The equation of state of the Hubbard model on the chain of linked squares

Spin-½ electrons move on an infinite one-dimensional lattice with sites A, B, C and D in each cell. Each cell's bonds, with the far end's cell offset in brackets, are of two types:
  α (in squares): A–B, A–C, B–D, C–D, with t = 1
  β (links): D–A(1), with t = 1.5
Coordination numbers are 3 for A and D, and 2 for B and C.

  H = −Σ_bonds t T_ij + Σ_sites U d_i,

with T_ij = Σ_σ (c†_iσ c_jσ + h.c.), n_i = n_i↑ + n_i↓ and d_i = n_i↑ n_i↓. Here U = 8. Let e(n) be the ground-state energy per site at n electrons per site. What do bounds on it prove about the chemical potential, the charge gap at n = 1/4 and phase separation?

Bounds are rounded outwards (lower ones down, upper ones up), and the lines' intercepts down. Percentages come from the printed numbers.

Lower bounds come from Anderson's argument. In a symmetry-averaged state equivalent terms have equal means, so one cell of H − μ Σ n_i has the same mean as any cluster operator h with the same total coefficient for each type of term. That mean is at least the lowest level of h over all particle numbers. The equivalent sites are A ~ D and B ~ C. The coefficients are optimized on the sites B0 C0 D0 A1, and then on A0 B0 C0 D0 A1 B1 C1 D1, there with T_ij and S_i·S_j allowed on further pairs (S_i the spin at i), in 4 s a point. Sites are named by position, so B1 is site B of cell 1. Upper bounds are from matrix-product states of bond dimension up to 56. The gap between the two is given relative to the energy that the upper bound gains over uncorrelated sites, filled at random so as to minimize just the on-site terms.

At n = 1/4, with sites numbered from 1 as listed, the coefficients on four sites, at μ = −1.85, round to
  h = −4(T_13 + T_23)/2 − 1.5 T_34 + 8 d_3 + 8 d_4 + 16(d_1 + d_2)/2 + 3.24 n_3 + 0.46 n_4 + 3.7(n_1 + n_2)/2.
With 0, 1, 2, … electrons the lowest levels are about 0.00, −1.036, −1.026, 0.72, 4.45, 12.48, 21.43, 33.07, 46.80. The proved minimum gives e ≥ [−1.0361 − 1.85]/4 ≥ −0.722.

The table's other lower bounds, including all those on 8 sites, come from separate certificates that are not shown. Unless stated otherwise, what follows uses the better lower bound in each row. Each certificate holds at every density, as a line of slope μ below e(n).
n | lower bound, 4 sites | lower bound, 8 sites | upper bound | uncorrelated sites | gap | the better bound's line
1/8 | −0.361 | −0.361 | −0.347 | 0 | 4.0% | −0.001 − 2.886n
1/4 | −0.722 | −0.667 | −0.635 | 0 | 5.0% | −0.183 − 1.939n
3/8 | −0.943 | −0.864 | −0.831 | 0 | 4.0% | −0.416 − 1.195n
1/2 | −1.148 | −0.979 | −0.937 | 0 | 4.5% | −0.874 − 0.21n
5/8 | −1.114 | −0.957 | −0.911 | 0 | 5.0% | −1.252 + 0.471n
3/4 | −1.017 | −0.851 | −0.806 | 0 | 5.6% | −1.556 + 0.94n
7/8 | −0.845 | −0.712 | −0.669 | 0 | 6.4% | −2.082 + 1.565n
1 | −0.596 | −0.472 | −0.456 | 0 | 3.5% | −4.429 + 3.957n
5/4 | 0.983 | 1.149 | 1.194 | 2.000 | 5.6% | −7.693 + 7.073n
Exactly, e(0) = 0 and e(2) = 8.

Since e is convex, its slopes on either side of n lie between those of any chords to a lower and a higher density. The best chords give:
  n = 1/8: μ ≥ (−0.361 − 0)/0.125 ≥ −2.89 and μ ≤ (−0.635 + 0.361)/0.125 ≤ −2.19
  n = 1/4: μ ≥ (−0.667 + 0.347)/0.125 ≥ −2.56 and μ ≤ (−0.831 + 0.667)/0.125 ≤ −1.31
  n = 3/8: μ ≥ (−0.864 + 0.635)/0.125 ≥ −1.84 and μ ≤ (−0.937 + 0.864)/0.125 ≤ −0.58
  n = 1/2: μ ≥ (−0.979 + 0.831)/0.125 ≥ −1.19 and μ ≤ (−0.911 + 0.979)/0.125 ≤ 0.55
  n = 5/8: μ ≥ (−0.957 + 0.937)/0.125 ≥ −0.16 and μ ≤ (−0.669 + 0.957)/0.25 ≤ 1.16
  n = 3/4: μ ≥ (−0.851 + 0.911)/0.125 ≥ 0.48 and μ ≤ (−0.669 + 0.851)/0.125 ≤ 1.46
  n = 7/8: μ ≥ (−0.712 + 0.911)/0.25 ≥ 0.79 and μ ≤ (−0.456 + 0.712)/0.125 ≤ 2.05
  n = 1: μ ≥ (−0.472 + 0.669)/0.125 ≥ 1.57 and μ ≤ (1.194 + 0.472)/0.25 ≤ 6.67
  n = 5/4: μ ≥ (1.149 + 0.456)/0.25 ≥ 6.42 and μ ≤ (8 − 1.149)/0.75 ≤ 9.14
The charge gap at n = 1/4, the jump of the slope, is at most −1.31 + 2.56 = 1.25. Chords cannot show that it is positive.

If two densities coexist, e is linear between them. That rules out these pairs, and any that enclose them:
  0 and 1/4: mixed with weights 1/2 and 1/2, they have energy at least −0.334, but e(1/8) ≤ −0.347;
  1/8 and 3/8: mixed with weights 1/2 and 1/2, they have energy at least −0.613, but e(1/4) ≤ −0.635;
  1/4 and 1/2: mixed with weights 1/2 and 1/2, they have energy at least −0.823, but e(3/8) ≤ −0.831;
  3/8 and 5/8: mixed with weights 1/2 and 1/2, they have energy at least −0.911, but e(1/2) ≤ −0.937;
  1/2 and 7/8: mixed with weights 2/3 and 1/3, they have energy at least −0.890, but e(5/8) ≤ −0.911;
  3/4 and 1: mixed with weights 1/2 and 1/2, they have energy at least −0.662, but e(7/8) ≤ −0.669;
  7/8 and 5/4: mixed with weights 2/3 and 1/3, they have energy at least −0.092, but e(1) ≤ −0.456;
  1 and 2: mixed with weights 3/4 and 1/4, they have energy at least 1.646, but e(5/4) ≤ 1.194.

At a given μ the density minimizes e − μn. A line a + sn and a trial value Φ of e − μn then require a + (s − μ)n ≤ Φ.
  At μ = −1 the state with n = 3/8 reaches −0.456, so n ≥ (−0.456 + 0.183)/(−1.939 + 1) ≥ 0.29 and n ≤ (−0.456 + 0.874)/(−0.21 + 1) ≤ 0.53.
  At μ = 1 the state with n = 3/4 reaches −1.556, so n ≥ (−1.556 + 1.252)/(0.471 − 1) ≥ 0.57 and n ≤ (−1.556 + 2.082)/(1.565 − 1) ≤ 0.94.
  At μ = 3 the state with n = 1 reaches −3.456, so n ≥ (−3.456 + 2.082)/(1.565 − 3) ≥ 0.95 and n ≤ (−3.456 + 4.429)/(3.957 − 3) ≤ 1.02.
  At μ = 5 the state with n = 1 reaches −5.456, so n ≥ (−5.456 + 4.429)/(3.957 − 5) ≥ 0.98 and n ≤ (−5.456 + 7.693)/(7.073 − 5) ≤ 1.08.